A one-electron molecule with light nuclei, L = 1 with even parity: a lower bound from the local energy, built term by term

Particles 1, 2 and 3 move with masses 40, 40 and 1 and charges 1, 1 and −1, and their centre of mass is at rest. The distances of 1 and 2 from 3 are a and b, and from each other u. Throughout, ∇² stands for Σ∇ᵢ²/mᵢ and ∇f·∇g for Σ∇ᵢf·∇ᵢg/mᵢ, summed over the moving particles. E is the lowest level with orbital angular momentum 1 and even parity. In units with ħ = 1, in which the Coulomb energy of unit charges at unit distance is 1,
  H = −∇²/2 + V, with V = −1/a − 1/b + 1/u.
A large variational calculation gives E ≈ −0.12759 (computed), and the continuum for this symmetry starts at −5/41 (the symmetry rules out s orbitals). The task is to prove a lower bound without a basis set.

Use Hylleraas's coordinates s = a + b, t = a − b and u. Let p = ab, and let c = (a² + b² − u²)/(2ab) be the cosine of the angle at 3. So V = 1/u − s/p, and the configurations are |t| ≤ u ≤ s. The Cartesian coordinates x₁, y₁, x₂, y₂ are measured from 3. The lowest state with angular momentum 0 about the z axis is unique and has no nodes beyond those that its symmetry forces, so it is χ times a function of s, t and u that is even in t, where χ = x₁y₂ − y₁x₂. As ∇²χ = 0, ∇²(χf) = χΔf, where Δf = ∇²f + 2∇χ·∇f/χ. Then
  |∇s|² = 41/20 + 2c, |∇t|² = 41/20 − 2c, |∇u|² = 1/20, ∇s·∇t = 0, ∇s·∇u = s(1 − c)/(40u), ∇t·∇u = t(1 + c)/(40u), Δs = 41s/(10p), Δt = −41t/(10p), Δu = 1/(5u).

The local energy of φ = χ exp(−S) is
  W = Hφ/φ = V + ΔS/2 − |∇S|²/2.
For any state ψ of this form, integration by parts gives ⟨ψ|H − W|ψ⟩ = ∫|∇ψ − ψ∇φ/φ|²/2 ≥ 0, so E ≥ inf W (Barta's inequality). Here S must be finite inside the region. It may have cusps, but no kink across a surface, which would add a delta function to W. W is concave in the coefficients of S, so optimizing them is a convex problem with one constraint for each configuration, and only a few constraints are active. Adding a multiple of f to S changes W at the rate Δf/2 − ∇S·∇f. It can raise the best bound by at most its coefficient times the sum of these rates, weighted by the active constraints' Lagrange multipliers. Limits are for ε → 0⁺. Where W diverges, the constraint is that its leading coefficient is not negative, and the rates are those of that coefficient. The rates use the printed coefficients. Multipliers and optimized values are only computed. The multipliers add up to 1, apart from those where W diverges, and negligible ones are left out. “Proved” means that W ≥ the bound, with its denominators cleared, was verified rigorously for all configurations by Bernstein subdivision. Proved bounds are rounded down, and the gaps and their percentages come from the bounds and E as printed.

Start with S = αs + βu, for which
  W = (β + 10)/(10u) − 41α²/40 − β²/40 − αβs(1 − c)/(40u) + (41α − 20)s/(20p) − α²c.
With β = 0 and α = 0.49, E ≥ −0.49 is proved, which leaves a gap of 0.36 to the computed E.
At the optimum, the active constraints are:
  (1) s = 2/ε, t = 1/ε, u = 1/ε (both far away, in line on the same side of 3): W → −81α²/40 − β²/40, multiplier 1
  (2) s = 10 + ε, t = 10, u = 10 (particle 2 at 3, in line on the same side of 3): εW → 4.1α − 2, multiplier 0.48

Each new term comes from a scan of simple ones, with constants sized from the variational wave function. Every candidate in turn is added, with all the coefficients roughly optimized, and one is picked by how much of the gap it closes, with a penalty for a long Δf. The other candidates shown are sampled afterwards, favouring those that gain, but leaving out any that beat it or nearly tie. Pairs of the candidates shown are tried too, though some may be skipped. A pair is kept only if it looks clearly better than those tried that include the term picked and have no tiny coefficient. The search also tries dropping a term that it added earlier, or changing any constant in it. These tries are reported only when they are adopted.

Round 1. About 90 candidates are tried for a term γf, including these:
  f = u²/(50 + s)², Δf = 1/(2(50 + s)²) + s(c − 1)/(5(50 + s)³) − 41su²/(5p(50 + s)³) + 3u²(41 + 40c)/(10(50 + s)⁴).
  f = ln(2 + a) + ln(2 + b), Δf = 41/(10a(2 + a)) − 41/(40(2 + a)²) + 41/(10b(2 + b)) − 41/(40(2 + b)²).
  f = t²u/s², Δf = t²(1 + c)/(5s²u) + u(41 − 40c)/(10s²) + 3t²u(41 + 40c)/(10s⁴) − 82t²u/(5s²p).
  f = st²/(300 + s² + t²).
  f = u²/(5 + s)³, Δf = 1/(2(5 + s)³) + 3s(c − 1)/(10(5 + s)⁴) − 123su²/(10p(5 + s)⁴) + 3u²(41 + 40c)/(5(5 + s)⁵).
  f = t⁴/s³, Δf = 3t²(41 − 40c)/(5s³) + 3t⁴(41 + 40c)/(5s⁵) − 287t⁴/(10s³p).
  f = st²/(s² + t²), Δf = s(s⁶ − 495s⁴t² + 80s⁴u² − 329s²t⁴ − 320s²t²u² + 167t⁶ + 240t⁴u²)/(10(s² + t²)³(s² − t²)).
With all the coefficients optimized again:
  f | rates at (1), (2) | weighted sum | best γ | bound
  u²/(50 + s)² | 0, −0.0038 | −0.0018 | no gain (meaning under about 1% of what is left to gain)
  ln(2 + a) + ln(2 + b) | 0, 2.1 | 1.0 | 2.4 | −0.21
  t²u/s² | 0.50, −16 | −7.2 | −0.031 | −0.39
  st²/(300 + s² + t²) | 0.24, −0.82 | −0.15 | no gain
  u²/(5 + s)³ | 0, −0.024 | −0.012 | no gain
  t⁴/s³ | 0.37, −29 | −14 | −0.011 | −0.42
  st²/(s² + t²) | 0.24, −2.1 | −0.77 | −0.13 | −0.39
Keep ln(2 + a) + ln(2 + b), so that S = αs + βu + γ(ln(2 + a) + ln(2 + b)).
With γ = 2.4, β = 0.3 and α = −0.05, E ≥ −0.216 is proved, which leaves a gap of 0.088.
At the optimum, the active constraints are:
  (1) s = 12.9, t = 8.4, u = 8.4 (in line on the same side of 3): multiplier 0.78
  (2) s = 1/ε + 5.2, t = 1/ε, u = 1/ε + 5.2 (particle 1 far away, in line on opposite sides of 3): multiplier 0.22
Constraint (1) lies on u = t, where
  W = (β + 10)/(10t) + 41γ/(10(2 + 0.5s + 0.5t)(s + t)) − 41γ/(80(2 + 0.5s + 0.5t)²) + 41γ/(5(4 + s − t)(s − t)) − 41γ/(20(4 + s − t)²) + (41α − 20)s/(5(s² − t²)) − (β + 0.5γ/(2 + 0.5s + 0.5t) − γ/(4 + s − t))²/40 − 81(α + 0.5γ/(2 + 0.5s + 0.5t) + γ/(4 + s − t))²/40.

Round 2. About 90 candidates are tried for a term δf, including these:
  f = ln(30 + u), Δf = 1/(5u(30 + u)) − 1/(20(30 + u)²).
  f = t²/u, Δf = −t²(2 + c)/(10u³) + (41 − 40c)/(10u) − 41t²/(5up).
  f = u²/(20 + s)², Δf = 1/(2(20 + s)²) + s(c − 1)/(5(20 + s)³) − 41su²/(5p(20 + s)³) + 3u²(41 + 40c)/(10(20 + s)⁴).
  f = u²/(5 + s)², Δf = 1/(2(5 + s)²) + s(c − 1)/(5(5 + s)³) − 41su²/(5p(5 + s)³) + 3u²(41 + 40c)/(10(5 + s)⁴).
  f = t²/(3 + u), Δf = (41 − 40c)/(10(3 + u)) − 41t²/(5p(3 + u)) − t²(3 + c)/(10u(3 + u)²) + t²/(10(3 + u)³).
  f = u²/(5 + s)³.
  f = t²/(50 + s)³, Δf = (41 − 40c)/(10(50 + s)³) − 41t²/(5p(50 + s)³) − 123st²/(10p(50 + s)⁴) + 3t²(41 + 40c)/(5(50 + s)⁵).
With all the coefficients optimized again:
  f | rates at (1), (2) | weighted sum | best δ | bound
  ln(30 + u) | 0.00015, 0 | 0.00012 | 22 | −0.212
  t²/u | −1.5, 0.56 | −1.0 | −0.10 | −0.149
  u²/(20 + s)² | 0.0018, 0 | 0.0014 | 1.3 | −0.212
  u²/(5 + s)² | 0.014, 0 | 0.011 | 2.2 | −0.199
  t²/(3 + u) | −1.1, 0.56 | −0.73 | −0.12 | −0.147
  u²/(5 + s)³ | 0.0014, 0 | 0.0011 | 23 | −0.192
  t²/(50 + s)³ | −0.000044, 0 | −0.000034 | −1600 | −0.177
Keep t²/(3 + u), so that S = αs + βu + γ(ln(2 + a) + ln(2 + b)) + δt²/(3 + u).
With δ = −0.125, γ = 0.5, β = 0.02 and α = 0.24, E ≥ −0.1469 is proved, which leaves a gap of 0.019.
At the optimum, the active constraints are:
  (1) s = 14.2, t = 7.7, u = 10 (65° apart as seen from 3): multiplier 0.9
  (2) s = 1/ε + 14, t = 1/ε, u = 1/ε + 14 (particle 1 far away, in line on opposite sides of 3): multiplier 0.1
  (3) s = ε + ε², t = ε, u = ε (both at 3, in line on the same side of 3): ε²W → 4.1α + 2.05γ − 2, multiplier 0.0099
Constraint (2) lies on s = 1/ε + ℓ, t = 1/ε, u = 1/ε + ℓ for some ℓ, where
  W → (41α − 82δ − 20)/(10ℓ) + 41γ/(10ℓ(2 + 0.5ℓ)) − 41γ/(80(2 + 0.5ℓ)²) − (α + β − δ + 0.5γ/(2 + 0.5ℓ))²/40 − 81(2δ − 0.5γ/(2 + 0.5ℓ))²/40.

Round 3. About 90 candidates are tried for a term ηf, including these:
  f = u³/(5 + s)³, Δf = 9u/(10(5 + s)³) + 9su(c − 1)/(20(5 + s)⁴) − 123su³/(10p(5 + s)⁴) + 3u³(41 + 40c)/(5(5 + s)⁵).
  f = ln(10 + s + u), Δf = 1/(5u(10 + s + u)) + 41s/(10p(10 + s + u)) − (21 + 20c)/(10(10 + s + u)²) + s(c − 1)/(20u(10 + s + u)²).
  f = t⁴/s³.
  f = t²/(50 + s)², Δf = (41 − 40c)/(10(50 + s)²) − 41t²/(5p(50 + s)²) − 41st²/(5p(50 + s)³) + 3t²(41 + 40c)/(10(50 + s)⁴).
  f = ln(20 + s + u), Δf = 1/(5u(20 + s + u)) + 41s/(10p(20 + s + u)) − (21 + 20c)/(10(20 + s + u)²) + s(c − 1)/(20u(20 + s + u)²).
  f = t²/(5 + s), Δf = (41 − 40c)/(10(5 + s)) − 41t²/(5p(5 + s)) − 41st²/(10p(5 + s)²) + t²(41 + 40c)/(10(5 + s)³).
  f = t⁴/(5 + s)⁴, Δf = 3t²(41 − 40c)/(5(5 + s)⁴) − 82t⁴/(5p(5 + s)⁴) − 82st⁴/(5p(5 + s)⁵) + t⁴(41 + 40c)/(5 + s)⁶.
With all the coefficients optimized again:
  f | rates at (1), (2), (3) | weighted sum | best η | bound
  u³/(5 + s)³ | 0.0087, 0, 0 | 0.0078 | 0.83 | −0.1418
  ln(10 + s + u) | −0.0033, 0, 0.41 | 0.0011 | 2.4 | −0.1450
  t⁴/s³ | 0.124, 2.51, −28.7 | 0.078 | no gain
  t²/(50 + s)² | −0.00052, 0, 0 | −0.00047 | −2.7 | −0.1457
  ln(20 + s + u) | −0.00235, 0, 0.205 | −0.000086 | no gain
  t²/(5 + s) | −0.090, 1.4, 0 | 0.059 | 0.068 | −0.1444
  t⁴/(5 + s)⁴ | 0.0024, 0, 0 | 0.0022 | 1.0 | −0.1453
Keep u³/(5 + s)³, so that S = αs + βu + γ(ln(2 + a) + ln(2 + b)) + δt²/(3 + u) + ηu³/(5 + s)³.
With η = 0.8, δ = −0.122, γ = 0.53, β = 0.07 and α = 0.2495, E ≥ −0.1422 is proved, which leaves a gap of 0.015.
At the optimum, the active constraints are:
  (1) s = 13.1, t = 6.6, u = 9.1 (67° apart as seen from 3): multiplier 0.7
  (2) s = 1/ε + 14.4, t = 1/ε, u = 1/ε + 4.7 (particle 1 far away, 70° apart as seen from 3): multiplier 0.2
  (3) s = 6.5, t = 1.3, u = 6.5 (in line on opposite sides of 3): multiplier 0.08
  (4) s = 1/ε + 14, t = 1/ε, u = 1/ε + 14 (particle 1 far away, in line on opposite sides of 3): multiplier 0.02

Round 4. About 80 candidates are tried for a term ζf, including these:
  f = t²/(5 + s).
  f = st²/(s² + t²).
  f = u², Δf = 1/2. It makes ε²W → −ζ²/10 at s = 1/ε, t = 0, u = 1/ε, so ζ = 0.
  f = ln(20 + a²) + ln(20 + b²), Δf = 41/(4(20 + a²)) − 41a²/(10(20 + a²)²) + 41/(4(20 + b²)) − 41b²/(10(20 + b²)²).
With all the coefficients optimized again:
  f | rates at (1), (2), (3), (4) | weighted sum | best ζ | bound
  t²/(5 + s) | −0.066, 0.64, 0.32, 1.4 | 0.14 | 0.036 | −0.1398
  st²/(s² + t²) | −0.12, 0.039, 0.41, 0.41 | −0.035 | no gain
  ln(20 + a²) + ln(20 + b²) | 0.0044, −0.063, 0.29, −0.062 | 0.012 | 0.073 | −0.1411
Keep t²/(5 + s), so that S = αs + βu + γ(ln(2 + a) + ln(2 + b)) + δt²/(3 + u) + ηu³/(5 + s)³ + ζt²/(5 + s).
With ζ = 0.04, η = 0.8, δ = −0.156, γ = 0.5, β = 0.03 and α = 0.262, E ≥ −0.1401 is proved, which leaves a gap of 0.013.
At the optimum, the active constraints are:
  (1) s = 12.6, t = 5.9, u = 8.7 (70° apart as seen from 3): multiplier 0.81
  (2) s = 1/ε² + 1/ε, t = 1/ε, u = 1/ε (both far away, in line on the same side of 3): W → −81α²/40 − β²/40 − βδ/20 − δ²/40, multiplier 0.09
  (3) s = 12, t = 8, u = 12 (in line on opposite sides of 3): multiplier 0.07
  (4) s = 1/ε + 10, t = 1/ε, u = 1/ε + 10 (particle 1 far away, in line on opposite sides of 3): multiplier 0.03

Round 5. About 80 candidates are tried for a term κf, including these:
  f = t²/(100 + t²), Δf = (41 − 40c)/(10(100 + t²)) − 41t²/(5p(100 + t²)) + t²(40c − 41)/(2(100 + t²)²) + 41t⁴/(5p(100 + t²)²) + 2t⁴(41 − 40c)/(5(100 + t²)³).
  f = st²/(100 + s² + t²).
  f = u³/(20 + s)³, Δf = 9u/(10(20 + s)³) + 9su(c − 1)/(20(20 + s)⁴) − 123su³/(10p(20 + s)⁴) + 3u³(41 + 40c)/(5(20 + s)⁵).
  f = u²/(5 + s), Δf = 1/(2(5 + s)) + s(c − 1)/(10(5 + s)²) − 41su²/(10p(5 + s)²) + u²(41 + 40c)/(10(5 + s)³).
  f = u³/(5 + s)², Δf = 9u/(10(5 + s)²) + 3su(c − 1)/(10(5 + s)³) − 41su³/(5p(5 + s)³) + 3u³(41 + 40c)/(10(5 + s)⁴).
  f = t²u/(50 + s)², Δf = t²(3 + c)/(10u(50 + s)²) + u(41 − 40c)/(10(50 + s)²) − 41t²u/(5p(50 + s)²) + st²(c − 1)/(10u(50 + s)³) − 41st²u/(5p(50 + s)³) + 3t²u(41 + 40c)/(10(50 + s)⁴).
  f = su, Δf = s(5 − c)/(20u) + 41su/(10p). It makes ε²W → −κ²/40 at s = 1/ε + 10, t = 0, u = 10, so κ = 0.
With all the coefficients optimized again:
  f | rates at (1), (2), (3), (4) | weighted sum | best κ | bound
  t²/(100 + t²) | −0.012, 0, −0.016, 0 | −0.011 | −0.26 | −0.1381
  st²/(100 + s² + t²) | −0.065, 0, −0.027, 0.34 | −0.044 | −0.087 | −0.1372
  u³/(20 + s)³ | 0.00036, 0, −0.0061, 0 | −0.00014 | −1.8 | −0.1396
  u²/(5 + s) | 0.046, 0, −0.62, −0.43 | −0.019 | −0.050 | −0.1393
  u³/(5 + s)² | 0.064, 0, −0.87, −0.84 | −0.034 | −0.020 | −0.1395
  t²u/(50 + s)² | −0.0014, 0, −0.0019, 0.55 | 0.015 | no gain
Keep st²/(100 + s² + t²), so that S = αs + βu + γ(ln(2 + a) + ln(2 + b)) + δt²/(3 + u) + ηu³/(5 + s)³ + ζt²/(5 + s) + κst²/(100 + s² + t²).
With κ = −0.09, ζ = 0.06, η = 0.9, δ = −0.13, γ = 0.56, β = 0.01 and α = 0.257, E ≥ −0.1375 is proved, which leaves a gap of 0.0099.

In all, S = 0.257s + 0.01u + 0.56(ln(2 + a) + ln(2 + b)) − 0.13t²/(3 + u) + 0.9u³/(5 + s)³ + 0.06t²/(5 + s) − 0.09st²/(100 + s² + t²)
gives E ≥ −0.1375. The gap is 2.7% of the first one, and 180% of the binding energy. Optimized, all the terms give −0.1372, and leaving out one that was added earlier would give:
  without ln(2 + a) + ln(2 + b): −0.48
  without t²/(3 + u): −0.150
  without u³/(5 + s)³: −0.1406
  without t²/(5 + s): −0.1405